Shooting with a truncated series for a Coulomb-plus-quadratic potential in three dimensions

(a) A particle in three dimensions has H = −∇² + V with V = r² − 6/r (ħ²/2m = 1). E₀ is its lowest energy. Enclose E₀ with a few terms of a Taylor series.
(b) E₀ is its lowest energy with angular momentum ℓ = 1. The rest is as in (a).

Bounds are rounded outwards (lower ones down, upper ones up). Gaps and percentages come from the rounded numbers as printed.

(a) The ground state has no node, so work among radial states. Here ∇²ψ = ψ″ + 2ψ′/r, with weight r².

Solve (H − E)Pφ = 0 by a series P = Σcₙrⁿ with c₀ = 1, and cut it off, leaving (H − E)Pφ = Rφ. If P > 0 and R ≥ 0, Barta's inequality gives E₀ ≥ E. If R ≤ 0 up to a first zero of P, then Pφ cut off there is a trial state, and E₀ ≤ E.

With E = −9 and φ = e^(−3r), n(n + 1)cₙ = (6n − 6)cₙ₋₁ + cₙ₋₄. So c₁ = 0/2 = 0 and c₂ = 0/6 = 0. Stopping there,
  P = 1 > 0
  R = r² ≥ 0
so E₀ ≥ −9.

With E = −87/10 and φ = e^(−3r), n(n + 1)cₙ = (6n − 6)cₙ₋₁ − (3/10)cₙ₋₂ + cₙ₋₄. So c₁ = 0/2 = 0, c₂ = (−3/10)/6 = −1/20, c₃ = (−3/5)/12 = −1/20, c₄ = (−9/10 + 3/200 + 1)/20 = 23/4000 and c₅ = (69/500 + 3/200)/30 = 51/10000. Stopping there,
  P = 51r⁵/10000 + 23r⁴/4000 − r³/20 − r²/20 + 1 = (r − 5/2)²(51r³/10000 + r²/32 + 119r/1600 + 81/640) + 43r/256 + 107/512 > 0
  R = 51r⁷/10000 + 23r⁶/4000 − 5153r⁵/100000 + 4051r⁴/40000 = r⁴(r − 2)²(51r/10000 + 4051/160000) + 133r⁶/160000 + 5869r⁵/200000 ≥ 0
so E₀ ≥ −87/10 = −8.7.

With E = −43/5 and φ = e^(−3r), n(n + 1)cₙ = (6n − 6)cₙ₋₁ − (2/5)cₙ₋₂ + cₙ₋₄. So c₁ = 0/2 = 0, c₂ = (−2/5)/6 = −1/15 and c₃ = (−4/5)/12 = −1/15. Stopping there,
  P(3) = 1 − 3/5 − 9/5 < 0
  −R = r⁵/15 + r⁴/15 − 2r³/75 + 13r²/75 = (1/975)r²(r − 13)² + r⁵/15 + 64r⁴/975 ≥ 0 up to r = 3
so E₀ ≤ −43/5 = −8.6.

With E = −26/3 and φ = e^(−7r/2), n(n + 1)cₙ = (7n − 6)cₙ₋₁ − (43/12)cₙ₋₂ + cₙ₋₄. So c₁ = 1/2, c₂ = (4 − 43/12)/6 = 5/72, c₃ = (25/24 − 43/24)/12 = −1/16 and c₄ = (−11/8 − 215/864 + 1)/20 = −539/17280. Stopping there,
  P(3) = 1 + 3/2 + 5/8 − 27/16 − 1617/640 < 0
  −R = 539r⁶/17280 + r⁵/16 − 37577r⁴/207360 + 3121r³/17280 = r³(r − 1)²(539r/17280 + 1079/8640) + 7747r⁴/207360 + 107r³/1920 ≥ 0 up to r = 3
so E₀ ≤ −26/3 < −8.666.

So −8.700 ≤ E₀ ≤ −8.666, a gap of 0.35% of the kinetic energy (9.59). Numerically (uncertified) E₀ ≈ −8.6847. On the same scale the lower bounds −9.000 and −8.700 miss it by 3.3% and 0.16%, and the upper bounds −8.600 and −8.666 by 0.88% and 0.19%.

(b) Writing ψ = rYf(r), with Y a spherical harmonic, makes f a radial function in 5 dimensions, with ∇²f = f″ + 4f′/r and weight r⁴.

With E = −2 and φ = e^(−2r), n(n + 3)cₙ = (4n − 2)cₙ₋₁ − 2cₙ₋₂ + cₙ₋₄. So c₁ = 2/4 = 1/2 and c₂ = (3 − 2)/10 = 1/10. Stopping there,
  P = r²/10 + r/2 + 1 > 0
  R = r⁴/10 + r³/2 + 4r²/5 ≥ 0
so E₀ ≥ −2.

With E = −2/3 and φ = e^(−2r), n(n + 3)cₙ = (4n − 2)cₙ₋₁ − (10/3)cₙ₋₂ + cₙ₋₄. So c₁ = 2/4 = 1/2, c₂ = (3 − 10/3)/10 = −1/30, c₃ = (−1/3 − 5/3)/18 = −1/9, c₄ = (−14/9 + 1/9 + 1)/28 = −1/63 and c₅ = (−2/7 + 10/27 + 1/2)/40 = 221/15120. Stopping there,
  P = 221r⁵/15120 − r⁴/63 − r³/9 − r²/30 + r/2 + 1 = (r − 3)²(221r³/15120 + 19r²/270 + 7r/54 + 1/9) + 11r⁴/7560 + 151r³/3024 > 0
  R = 221r⁷/15120 − r⁶/63 − 725r⁵/4536 + 2579r⁴/7560 = (221/15120)r⁵(r − 2)² + (23/540)r⁴(r − 8/3)² + 67r⁵/7560 + 2603r⁴/68040 ≥ 0
so E₀ ≥ −2/3 > −0.67.

With E = 1/2 and φ = e^(−2r), n(n + 3)cₙ = (4n − 2)cₙ₋₁ − (9/2)cₙ₋₂ + cₙ₋₄. So c₁ = 2/4 = 1/2, c₂ = (3 − 9/2)/10 = −3/20 and c₃ = (−3/2 − 9/4)/18 = −5/24. Stopping there,
  P(2) = 1 + 1 − 3/5 − 5/3 < 0
  −R = 5r⁵/24 + 3r⁴/20 − 23r³/16 + 149r²/120 = (5/24)r³(r − 3/2)² + (31/40)r²(r − 5/4)² + r³/32 + 59r²/1920 ≥ 0 up to r = 2
so E₀ ≤ 1/2 = 0.5.

With E = 0 and φ = e^(−5r/2), n(n + 3)cₙ = (5n − 1)cₙ₋₁ − (25/4)cₙ₋₂ + cₙ₋₄. So c₁ = 4/4 = 1, c₂ = (9 − 25/4)/10 = 11/40, c₃ = (77/20 − 25/4)/18 = −2/15 and c₄ = (−38/15 − 55/32 + 1)/28 = −223/1920. Stopping there,
  P(3) = 1 + 3 + 99/40 − 18/5 − 6021/640 < 0
  −R = 223r⁶/1920 + 2r⁵/15 − 7687r⁴/7680 + 229r³/240 = (223/1920)r⁴(r − 3/2)² + (185/384)r³(r − 131/100)² + 97843r³/768000 ≥ 0 up to r = 3
so E₀ ≤ 0.

So −0.67 ≤ E₀ ≤ 0.00, a gap of 15% of the kinetic energy (4.62). Numerically (uncertified) E₀ ≈ −0.342. On the same scale the lower bounds −2.00 and −0.67 miss it by 36% and 7.1%, and the upper bounds 0.50 and 0.00 by 18% and 7.4%.